Exactly solvable pieces for the SU(3) Heisenberg model on a 1/3-depleted simple cubic lattice, J = (1/4, 1, 1/3)

SU(3) spins, each with three colours, sit on an infinite simple cubic lattice with 1/3 of its sites removed. Its 3D cell has four sites (A, B1, B2, C), and B1(−1,0,0) is B1 shifted by (−1,0,0) cells. Each cell's seven bonds form three symmetry classes:
class 1, J₁ = 1/4: A–B1, A–B1(−1,0,0), A–B2, A–B2(−1,0,0) (making one-dimensional strands)
class 2, J₂ = 1: B1–B2(0,−1,0) (making dimers)
class 3, J₃ = 1/3: B1–C, B2–C(0,0,1) (making three-site paths)
H = Σ J Pᵢⱼ counts each bond once, and Pᵢⱼ swaps two sites' colours. Bound the ground-state energy per site, e.

Decimal bounds are rounded outwards (lower ones down, upper ones up). Gaps and percentages come from the printed numbers.

Let pₖ be the mean of ⟨P⟩ over class k. The classes have 1, 1/4 and 1/2 bonds per site, so e = (1/4)p₁ + (1/4)p₂ + (1/6)p₃. An operator inequality on a small piece, averaged over its symmetry copies, constrains p₁, p₂ and p₃ in any state. Minimizing e under such constraints gives a lower bound. A piece's sites are numbered as listed. The sum C of all swaps within a set equals Σ (column − row) over the boxes of its Young diagram, which has at most three rows, and subsets' diagrams combine by the Littlewood–Richardson rule. Diagrams are given by row lengths, in the order of the C terms.

Single bonds allow −1 ≤ p₁, p₂, p₃ ≤ 1, so e ≥ −2/3, with the optimum p = (−1, −1, −1).

Stars.
(a) On the three-arm star {B1, A, C, B2(0,−1,0)}, P₁₂+P₁₃+P₁₄ = C(1…4) − C(2…4) has minimum −2, at [2,1,1] [2,1] (C = −2, 0), and next −1, at [3,1] [3] (C = 2, 3). Its bonds 1–2 (class 1), 1–4 (class 2) and 1–3 (class 3) give p₁ + p₂ + p₃ ≥ −2, which the last optimum's −3 violates.
(b) On the four-arm star {B1, A, C, A(1,0,0), B2(0,−1,0)}, P₁₂+P₁₃+P₁₄+P₁₅ = C(1…5) − C(2…5) has minimum −2, at [2,2,1] [2,2] (C = −2, 0) and [3,1,1] [3,1] (C = 0, 2), and next −1, at [4,1] [4] (C = 5, 6). Its bonds 1–2, 1–4 (class 1), 1–5 (class 2) and 1–3 (class 3) give 2p₁ + p₂ + p₃ ≥ −2, which the last optimum's −4 violates.
By p₂ ≥ −1, (a) and (b), e = (1/12)p₂ + (1/12)(p₁ + p₂ + p₃) + (1/12)(2p₁ + p₂ + p₃) ≥ −1/12 − 1/6 − 1/6 = −5/12, now at p = (0, −1, −1).

Complete multipartite pieces.
(c) On the square {A, A(1,0,0), B1, B2} (opposite corners first), P₁₃+P₁₄+P₂₃+P₂₄ = C(1…4) − C(3,4) − C(1,2) has minimum −2, at [2,1,1] [2] [1,1] (C = −2, 1, −1) and [2,2] [2] [2] (C = 0, 1, 1), up to swapping like groups of sites, and next 0, for example at [2,1,1] [1,1] [1,1] (C = −2, −1, −1). Its four bonds of class 1 give 4p₁ ≥ −2, which the last optimum's 0 satisfies.
They gain nothing, as p = (0, −1, −1) still satisfies the one inequality kept for these pieces.

Trial states give upper bounds.
A group of n sites, antisymmetrized in n colours, has P = −1 inside. Between groups of n and m sites with s colours in common, ⟨P⟩ = s/(nm).
Colour {A} with 1, {B1, B2(0,−1,0)} with 2,3 and {C} with 1, and repeat in every cell. Then p₁ = 0, p₂ = −1 and p₃ = 0, so e ≤ −1/4 = −0.25.
Colour {A} with 1 and {B1, C, B2(0,−1,0)} with 1,2,3, and repeat in every cell. Then p₁ = 1/3, p₂ = −1 and p₃ = (−1 + 1/3)/2 = −1/3, so e ≤ −2/9 < −0.2222.
Random colours have e = 2/9, and the first state gains 17/36 on that.

Each row keeps the pieces above it, except in the last column. Gaps run from the exact fractions above to the −1/4 of the first state, relative to that gain.
pieces added | inequalities kept for these pieces (the strongest for each left side) | e ≥ | gap | e ≥ from these and single bonds
single bonds | 6 | −0.6667 | 88% | −0.6667
stars | 9 | −0.4167 | 35% | −0.4167
complete multipartite pieces | 1 | −0.4167 | 35% | −0.5417
The last column also rests on:
  for complete multipartite pieces, e = (1/4)p₂ + (1/6)p₃ + (1/16)(4p₁) ≥ −1/4 − 1/6 − 1/8 = −13/24
Of the inequalities kept in all rows together, seven aren't printed above, as no bound in the table needs them.

So −0.4167 ≤ e ≤ −0.2500. The first state leaves slack 0 in p₂ ≥ −1, 1 in (a) and 1 in (b). Multiplied by 1/12, 1/12 and 1/12, that is 0%, 50% and 50% of the gap of 1/6. With e ≤ −1/4, the inequalities above force −0.500 ≤ p₁ ≤ 0.667; p₂ ≤ 0.167; p₃ ≤ 0.750.

With unweighted pieces alone, the bound depends on the number of colours as follows:
colours | inequalities that decide | e ≥
2 | p₂ + p₃ ≥ −1 (two-arm star); 2p₁ + p₂ ≥ −1 (three-arm star); p₁ + p₂ + p₃ ≥ −1 (three-arm star) | −1/4
3 | p₂ ≥ −1 (bond); p₁ + p₂ + p₃ ≥ −2 (three-arm star); 2p₁ + p₂ + p₃ ≥ −2 (four-arm star) | −5/12
4 | p₂ ≥ −1 (bond); p₃ ≥ −1 (bond); 2p₁ + p₂ + p₃ ≥ −3 (four-arm star) | −13/24
5, 6 or 8 | p₁ ≥ −1 (bond); p₂ ≥ −1 (bond); p₃ ≥ −1 (bond) | −2/3